Where Temple's bound loses for ¹Σg⁺, ³Σu⁺ and ¹Σu⁺ in H₆⁴⁺ (line, R = 3 bohr)

Two electrons move in the continuum around fixed nuclei: H(1), H(2), H(3), H(4), H(5) and H(6) lie on a line in that order, with spacing R, where R = 3. In atomic units Ĥ = h₁ + h₂ + 1/r₁₂, with h = −∇²/2 − 1/r_H(1) − 1/r_H(2) − 1/r_H(3) − 1/r_H(4) − 1/r_H(5) − 1/r_H(6). Energies omit the nuclear repulsion, 5·1/3 + 4·1/6 + 3·1/9 + 2·1/12 + 1/15 = 2.9. The point group is D∞h, of whose rotations about the z axis only multiples of 45° are used to sort the states. In each of the sectors ¹Σg⁺ (totally symmetric), ³Σu⁺ (transforming like z) and ¹Σu⁺, the levels are E₀ ≤ E₁ ≤ …, with each multiplet counted once. How is a trial function's residual spread over kinetic energy, and what does weighting it gain?

Bounds are rounded outwards (lower ones and ρ down, upper ones up), and gaps and percentages come from the printed numbers. Gaps, w and w·m are rounded up, and shares of ‖r‖² down.

Certified lower bounds on the levels of h include −1.6842 (1σg), −1.5911 (1σu), −1.4899 (2σg) and −1.3993 (2σu). Their sums bound the levels of Ĥ, as the repulsion is positive. Bazley's projection, 1/r₁₂ ≥ (Q r₁₂ Q)⁻¹ with Q spanned by the pairs of 17 orbitals, restores part of it:

sector | some low configurations without repulsion | Bazley's E₀ ≥ | Bazley's E₁ ≥
¹Σg⁺ | (1σg)² −3.3684, (1σu)² −3.1822, 1σg 2σg −3.1741 | −3.0898 | −2.9303
³Σu⁺ | 1σg 1σu −3.2753, 1σg 2σu −3.0835, 1σu 2σg −3.0810 | −3.0833 | −2.9038
¹Σu⁺ | 1σg 1σu −3.2753, 1σg 2σu −3.0835, 1σu 2σg −3.0810 | −2.9846 | −2.8106

For a normalized ψ of K symmetrized correlated Gaussians, λ = ⟨Ĥ⟩ is an upper bound and r = (Ĥ − λ)ψ is the residual. If λ < ρ ≤ E₁, then (Ĥ − E₀)(Ĥ − ρ) ≥ 0, which gives Temple's E₀ ≥ λ − ‖r‖²/(ρ − λ). Even with half its kinetic energy, h is certified to stay above −3.1. So with T the electrons' kinetic energy and any s > 0, Ĥ + c ≥ (T + s)/2 for c = 6.2 + s/2. Dividing the product by Ĥ + c discounts the residual's short wavelengths, and gives the weighted bound E₀ ≥ λ − μ(ρ + c)/(ρ − λ) for a certified μ ≥ 2⟨r|(T + s)⁻¹|r⟩. Both norms are rounded up far enough to cover the rounding of λ.

Both norms come from m(t) = ⟨r|exp(−tT)|r⟩, in which kinetic energies above about 1/t are damped: ‖r‖² = m(0), and μ must be at least 2∫exp(−st)m(t)dt over t > 0. That integrand is convex, so trapezoids overestimate it, and any μ ≥ Σ w·m will do. The weight w is exp(−st) times the lengths of the intervals beside t, with 2/s for the unbounded one. Each sector's first table has m for several bases, and that sum for the largest, all rounded up. Its second compares some smaller bases' gaps with their error, estimated by the height δ of their λ above the best one.

¹Σg⁺ has ρ = −2.931, s = 1 and c = 6.7:

t | m, K = 16 | m, K = 64 | m, K = 256 | w | w·m
0 | 0.324 | 0.111 | 0.0193 | 2.00×10⁻⁵ | 3.86×10⁻⁷
2×10⁻⁵ | not computed | not computed | 0.00434 | 0.000100 | 4.34×10⁻⁷
0.0001 | not computed | not computed | 0.00156 | 0.000480 | 7.49×10⁻⁷
0.0005 | not computed | 0.0331 | 0.000489 | 0.00190 | 9.30×10⁻⁷
0.002 | 0.156 | 0.0148 | 0.000171 | 0.00949 | 1.63×10⁻⁶
0.01 | 0.0728 | 0.00468 | 4.74×10⁻⁵ | 0.0476 | 2.26×10⁻⁶
0.05 | 0.0250 | 0.00119 | 1.17×10⁻⁵ | 0.181 | 2.12×10⁻⁶
0.2 | 0.00648 | 0.000290 | 2.46×10⁻⁶ | 0.778 | 1.92×10⁻⁶
1 | 0.000686 | 2.59×10⁻⁵ | 1.76×10⁻⁷ | 1.04 | 1.84×10⁻⁷

The sum is at most 1.07×10⁻⁵. With μ = 1.07×10⁻⁵ and λ = −3.087936 the gap is 1.07×10⁻⁵·3.769/0.156936 ≤ 0.000257, against Temple's 0.0193/0.156936 ≤ 0.123. So E₀ ∈ [−3.088193, −3.087936].

K | λ | δ | ‖r‖² | μ | Temple gap/δ | weighted gap/δ
2 | −2.966 | 0.122 | 0.624 | 0.154 | 146 | 136
4 | −3.021 | 0.0669 | 0.569 | 0.0777 | 95 | 49
8 | −3.060 | 0.0279 | 0.470 | 0.0402 | 131 | 42
32 | −3.0855 | 0.00244 | 0.212 | 0.00519 | 562 | 52

³Σu⁺ has ρ = −2.904, s = 1 and c = 6.7:

t | m, K = 16 | m, K = 64 | m, K = 256 | w | w·m
0 | 0.349 | 0.0934 | 0.0161 | 2.00×10⁻⁵ | 3.22×10⁻⁷
2×10⁻⁵ | not computed | not computed | 0.00307 | 0.000100 | 3.07×10⁻⁷
0.0001 | not computed | not computed | 0.00105 | 0.000480 | 5.04×10⁻⁷
0.0005 | not computed | 0.0234 | 0.000337 | 0.00190 | 6.41×10⁻⁷
0.002 | 0.175 | 0.0104 | 0.000121 | 0.00949 | 1.15×10⁻⁶
0.01 | 0.0785 | 0.00344 | 3.23×10⁻⁵ | 0.0476 | 1.54×10⁻⁶
0.05 | 0.0244 | 0.000934 | 8.31×10⁻⁶ | 0.181 | 1.51×10⁻⁶
0.2 | 0.00591 | 0.000239 | 1.76×10⁻⁶ | 0.778 | 1.37×10⁻⁶
1 | 0.000512 | 1.93×10⁻⁵ | 1.11×10⁻⁷ | 1.04 | 1.16×10⁻⁷

The sum is at most 7.46×10⁻⁶. With μ = 7.46×10⁻⁶ and λ = −3.081979 the gap is 7.46×10⁻⁶·3.796/0.177979 ≤ 0.000160, against Temple's 0.0161/0.177979 ≤ 0.0905. So E₀ ∈ [−3.082139, −3.081979].

K | λ | δ | ‖r‖² | μ | Temple gap/δ | weighted gap/δ
2 | −2.965 | 0.117 | 0.628 | 0.152 | 88 | 81
4 | −3.020 | 0.0620 | 0.566 | 0.0749 | 79 | 40
8 | −3.056 | 0.0260 | 0.446 | 0.0357 | 113 | 34
16 | −3.0736 | 0.00838 | 0.349 | 0.0157 | 246 | 42
32 | −3.0800 | 0.00198 | 0.202 | 0.00409 | 580 | 45

¹Σu⁺ has ρ = −2.811, s = 1 and c = 6.7:

t | m, K = 16 | m, K = 64 | m, K = 256 | w | w·m
0 | 0.386 | 0.126 | 0.0214 | 2.00×10⁻⁵ | 4.28×10⁻⁷
2×10⁻⁵ | not computed | not computed | 0.00543 | 0.000100 | 5.43×10⁻⁷
0.0001 | not computed | not computed | 0.00198 | 0.000480 | 9.51×10⁻⁷
0.0005 | not computed | 0.0399 | 0.000583 | 0.00190 | 1.11×10⁻⁶
0.002 | 0.205 | 0.0171 | 0.000197 | 0.00949 | 1.87×10⁻⁶
0.01 | 0.0960 | 0.00536 | 5.45×10⁻⁵ | 0.0476 | 2.60×10⁻⁶
0.05 | 0.0293 | 0.00146 | 1.47×10⁻⁵ | 0.181 | 2.67×10⁻⁶
0.2 | 0.00840 | 0.000384 | 3.06×10⁻⁶ | 0.778 | 2.39×10⁻⁶
1 | 0.000869 | 3.54×10⁻⁵ | 2.14×10⁻⁷ | 1.04 | 2.23×10⁻⁷

The sum is at most 1.28×10⁻⁵. With μ = 1.28×10⁻⁵ and λ = −2.981618 the gap is 1.28×10⁻⁵·3.889/0.170618 ≤ 0.000292, against Temple's 0.0214/0.170618 ≤ 0.126. So E₀ ∈ [−2.981910, −2.981618].

K | λ | δ | ‖r‖² | μ | Temple gap/δ | weighted gap/δ
2 | −2.839 | 0.143 | 0.694 | 0.154 | 173 | 150
4 | −2.914 | 0.0676 | 0.623 | 0.0784 | 89 | 44
8 | −2.948 | 0.0336 | 0.473 | 0.0438 | 103 | 37
16 | −2.970 | 0.0116 | 0.386 | 0.0201 | 209 | 42
32 | −2.9787 | 0.00292 | 0.245 | 0.00619 | 500 | 49

At most 2.72 m(t) of ‖r‖² can lie at kinetic energies T < 1/t, so the rest lies higher. That share is shown for the largest basis, using a lower bound on its ‖r‖². The table also gives the factors by which the error and the two norms fall as K grows, and the enclosure's width relative to the ionization energy (the ion's ground energy, from a separate trial function, less this level's upper bound: −1.684 + 3.087 = 1.403 for ¹Σg⁺, −1.684 + 3.081 = 1.397 for ³Σu⁺, −1.684 + 2.981 = 1.297 for ¹Σu⁺).

sector | share of ‖r‖² | K | δ falls by | μ by | ‖r‖² by | width | seconds for the largest basis
¹Σg⁺ | 1 − 2.72·0.00156/0.0192 ≥ 77% at T > 10000 | 4 → 32 | 27 | 15 | 2.7 | 0.018% | 91
³Σu⁺ | 1 − 2.72·0.00105/0.0159 ≥ 82% at T > 10000 | 8 → 32 | 13 | 8.7 | 2.2 | 0.011% | 100
¹Σu⁺ | 1 − 2.72·0.00198/0.0212 ≥ 74% at T > 10000 | 8 → 32 | 12 | 7.1 | 1.9 | 0.023% | 99